Consistent marginals for the spin-½ Ising chain with a field along z, a field along x and a three-spin term

Each site n ∈ ℤ has a spin Sₙ of length ½ (ħ = 1), and

H = Σₙ [−SˣₙSˣₙ₊₁ − 0.5 (Sᶻₙ + Sˣₙ) + SˣₙSᶻₙ₊₁Sˣₙ₊₂ + SʸₙSᶻₙ₊₁Sʸₙ₊₂].

Bound the ground-state energy per site, e, by requiring a cluster's density matrix to look translation invariant.

Gaps and percentages come from the printed, rounded numbers, unless stated otherwise.

On S₁…S₄, sharing each term equally among its copies gives

K = −(1/3) (Sˣ₁Sˣ₂ + Sˣ₂Sˣ₃ + Sˣ₃Sˣ₄) − (1/8) (Sᶻ₁ + Sᶻ₂ + Sᶻ₃ + Sᶻ₄ + Sˣ₁ + Sˣ₂ + Sˣ₃ + Sˣ₄) + (1/2) (Sˣ₁Sᶻ₂Sˣ₃ + Sʸ₁Sᶻ₂Sʸ₃ + Sˣ₂Sᶻ₃Sˣ₄ + Sʸ₂Sᶻ₃Sʸ₄),

whose translates add up to H. The lowest of the 16 levels of K is −0.54735. So e ≥ −0.5474 (bounds are verified and rounded outwards). Averaged over translations, the true state has the same reduced density matrix (marginal) on S₁S₂S₃ and S₂S₃S₄, and minimizing ⟨K⟩ under that condition raises the bound to −0.5228. To see what matters, each row below requires one more operator to have the same mean on all its copies in the cluster. Each was picked for its gain and simplicity, from up to 13 tried at that step. Any last rows that gained almost nothing are left out.

operator | copies' means in the previous optimal density matrix | e ≥ | part of the full gain so far | lost if only this row is dropped (from unrounded values)
Sᶻₙ | 0.22, 0.03, 0.03, 0.22 | −0.5302 | 70% | 42%
Sˣₙ | 0.462, 0.446, 0.446, 0.462 | −0.5271 | 83% | 15%
SʸₙSʸₙ₊₁ | −0.044, −0.016, −0.044 | −0.5258 | 88% | 14%
SˣₙSˣₙ₊₁ | 0.228, 0.237, 0.228 | −0.5234 | 98% | 10%

The multipliers of these conditions add terms that cancel between translates. Rounded, they give the certificate

K′ = −0.54 Sˣ₁Sˣ₂ + 0.08 Sˣ₂Sˣ₃ − 0.54 Sˣ₃Sˣ₄ − 0.02 Sᶻ₁ − 0.23 Sᶻ₂ − 0.23 Sᶻ₃ − 0.02 Sᶻ₄ + 0.08 Sˣ₁ − 0.33 Sˣ₂ − 0.33 Sˣ₃ + 0.08 Sˣ₄ + 0.5 (Sˣ₁Sᶻ₂Sˣ₃ + Sʸ₁Sᶻ₂Sʸ₃) + 0.5 (Sˣ₂Sᶻ₃Sˣ₄ + Sʸ₂Sᶻ₃Sʸ₄) − 0.06 Sʸ₁Sʸ₂ + 0.12 Sʸ₂Sʸ₃ − 0.06 Sʸ₃Sʸ₄.

The lowest of the 16 levels of K′ is −0.5241. So e ≥ −0.5241. The last row's −0.5234 uses the multipliers before rounding, and the full −0.5228 uses all the conditions, in separate certificates.

Matrix-product states of bond dimension χ give e ≤ −0.5179 (χ = 2), −0.521349 (χ = 4) and −0.521350 (χ = 8 to 32). The best product state found has −0.511047, so the correlation energy is about 0.010303. The table's three lower bounds impose no condition, equal means for the terms of H, and equal marginals. The gap from the third to −0.521350 is given relative to the correlation energy.

cluster | states | no condition | terms of H | marginals | gap | time
S₁S₂S₃ | 8 | −0.563 | −0.542 | −0.542 | 200% | 0.4 s
S₁…S₄ | 16 | −0.5474 | −0.5267 | −0.5228 | 14% | 0.03 s
S₁…S₅ | 32 | −0.540 | −0.5235 | −0.52170 | 3.4% | 0.04 s
S₁…S₆ | 64 | −0.536 | −0.5225 | −0.52156 | 2.0% | 0.2 s
S₁…S₇ | 128 | −0.533 | −0.52202 | −0.521396 | 0.45% | 3 s

Hence −0.521396 ≤ e ≤ −0.521350. The lower bound comes from the marginals on S₁…S₇, by a separate certificate that is not printed. On S₁…S₇, operators outside H close 93% of the gap left at −0.52202.

uncertified mean | optimum on 4 spins | on 7 | trial state
SˣₙSˣₙ₊₁ | 0.231 | 0.233 | 0.233
Sᶻₙ | 0.116 | 0.114 | 0.114
Sˣₙ | 0.464 | 0.469 | 0.469
SˣₙSᶻₙ₊₁Sˣₙ₊₂ + SʸₙSᶻₙ₊₁Sʸₙ₊₂ | −0.002 | 0.003 | 0.003
SʸₙSʸₙ₊₁ | −0.028 | −0.025 | −0.025

The optimum has entropy 0.13 bits on S₁…S₄ but 0.21 on S₁S₂S₃, a drop that no translation-invariant state can have. On S₁…S₇ the drop is 0.13 bits.

With coefficient g on O = SˣₙSᶻₙ₊₁Sˣₙ₊₂ + SʸₙSᶻₙ₊₁Sʸₙ₊₂, equal marginals within S₁…S₆ and freshly optimized trial states with χ ≤ 16 give:

g | e ≥ | e ≤ | product state | gap | ⟨O⟩ at the optimum | in the trial state
0.25 | −0.533735 | −0.533734 | −0.532455 | 0.078% | 0.028 | 0.028
0.5 | −0.527566 | −0.527558 | −0.524357 | 0.25% | 0.021 | 0.021
1 | −0.52156 | −0.521350 | −0.511047 | 2.0% | 0.002 | 0.003
1.5 | −0.5265 | −0.5251 | −0.5027 | 6.3% | −0.023 | −0.019
2 | −0.5466 | −0.5412 | −0.5000 | 13% | −0.059 | −0.046